Model of an ion on its carrier and first blue sideband: third level of a sector

A doublet (σz = ±1, σ₊ = σ₋† = |↑⟩⟨↓|) couples to an untruncated oscillator a. In units of a's quantum,
H = a†a + 1.5σz + (σ₊ + σ₋) + 0.4(a†σ₊ + aσ₋).
Enclose the third-lowest eigenvalue E among the states that H connects to |0,↑⟩ (no quanta).

Bounds are rounded outwards (lower ones down, upper ones up). Gaps and percentage errors come from the printed numbers.

aσ₋ annihilates |0,↑⟩, and σ₋ and a†σ₊ alternately generate |0,↑⟩, |0,↓⟩, |1,↑⟩, |1,↓⟩, |2,↑⟩, …. In this chain d(n) = ⟨n|H|n⟩ and β(n) = ⟨n−1|H|n⟩², counting sites from 0.
|j,↑⟩: d(2j) = j + 1.5, β(2j) = 0.16j.
|j,↓⟩: d(2j+1) = j − 1.5, β(2j+1) = 1.
Thus d = 1.5, −1.5, 2.5, −0.5, 3.5, 0.5, 4.5, 1.5, … and β = 0, 1, 0.16, 1, 0.32, 1, 0.48, 1, ….

For any weight q > 0, a link can lower the energy by at most qψ(n)² + (β/q)ψ(n−1)², by a completed square. So H ≥ diag R, with R(n) = d(n) − q(n) − β(n+1)/q(n+1) and q(0) = 0. For the tail, q(2j) = 0.8j and q(2j+1) = 0.8 give
R(2j) = j + 1.5 − 0.8j − 1.25 = 0.2j + 0.25,
R(2j+1) = j − 1.5 − 0.8 − 0.2 = j − 2.5.
Beyond site 9, R(n) ≥ R(10) = 1.25 ≥ x = 0.098, so there the pivots of H − x, eliminated inwards by p(n) = d(n) − x − β(n+1)/p(n+1), are at least q(n). From q(10) = 4, rounding down:
p(9): 2.402 − 0.8/4 → 2.202
p(8): 5.402 − 1/2.202 → 4.947
p(7): 1.402 − 0.64/4.947 → 1.272
p(6): 4.402 − 1/1.272 → 3.615
p(5): 0.402 − 0.48/3.615 → 0.269
p(4): 3.402 − 1/0.269 → −0.316
p(3): −0.598 + 0.32/0.316 → 0.414
p(2): 2.402 − 1/0.414 → −0.014
p(1): −1.598 + 0.16/0.014 → 9.83
p(0): 1.402 − 1/9.83 → 1.3
With two negative pivots, Sylvester's law of inertia allows at most two levels below x, so E ≥ 0.098.

Cutting the chain after site 9 can only raise each level (Ritz). At x = 0.1, rounding up:
p(9): 2.4 → 2.4
p(8): 5.4 − 1/2.4 → 4.984
p(7): 1.4 − 0.64/4.984 → 1.272
p(6): 4.4 − 1/1.272 → 3.614
p(5): 0.4 − 0.48/3.614 → 0.268
p(4): 3.4 − 1/0.268 → −0.331
p(3): −0.6 + 0.32/0.331 → 0.367
p(2): 2.4 − 1/0.367 → −0.324
p(1): −1.6 + 0.16/0.324 → −1.106
p(0): 1.4 + 1/1.106 → 2.305
Three are negative, so E < 0.1.

Likewise, with more digits and enough sites to converge, for levels 1 to 4:
level | uncoupled | lower | upper
1 | −1.5 | −1.8440 | −1.8439
2 | −0.5 | −0.8729 | −0.8728
3 | 0.5 | 0.0984 | 0.0985
4 | 1.5 | 1.0698 | 1.0699
Levels 1 and 2 stay at least 0.971 apart.

Levels 2 to 4 have the mean spacing D ≈ 0.971. Each row is a separate certificate, whose pivots keep more digits than the worked ones.
last site kept | lower (pivots) | upper (chain cut there) | gap/D | time
2 | −1.50 (tail) | 2.56 | 4.2 | 2 ms
3 | −0.50 (tail) | 1.80 | 2.4 | 2 ms
5 | 0.03 | 0.22 | 0.20 | 3 ms
7 | 0.0969 | 0.1008 | 0.0040 | 4 ms
9 | 0.098458 | 0.098478 | 2.1e-5 | 3 ms
11 | 0.098465416 | 0.098465456 | 4.1e-8 | 3 ms
(tail): set by the least R further out.

The uncertified eigenvector's largest weights are 86.3% on |2,↓⟩, 6.2% on |2,↑⟩ and 3.2% on |3,↑⟩, with ⟨a†a⟩ ≈ 2.03 and ⟨σz⟩ ≈ −0.804. Second-order perturbation theory about site 5 gives 0.5 − 1/3 − 0.48/4 ≈ 0.047, which is too low by 5.3% of D.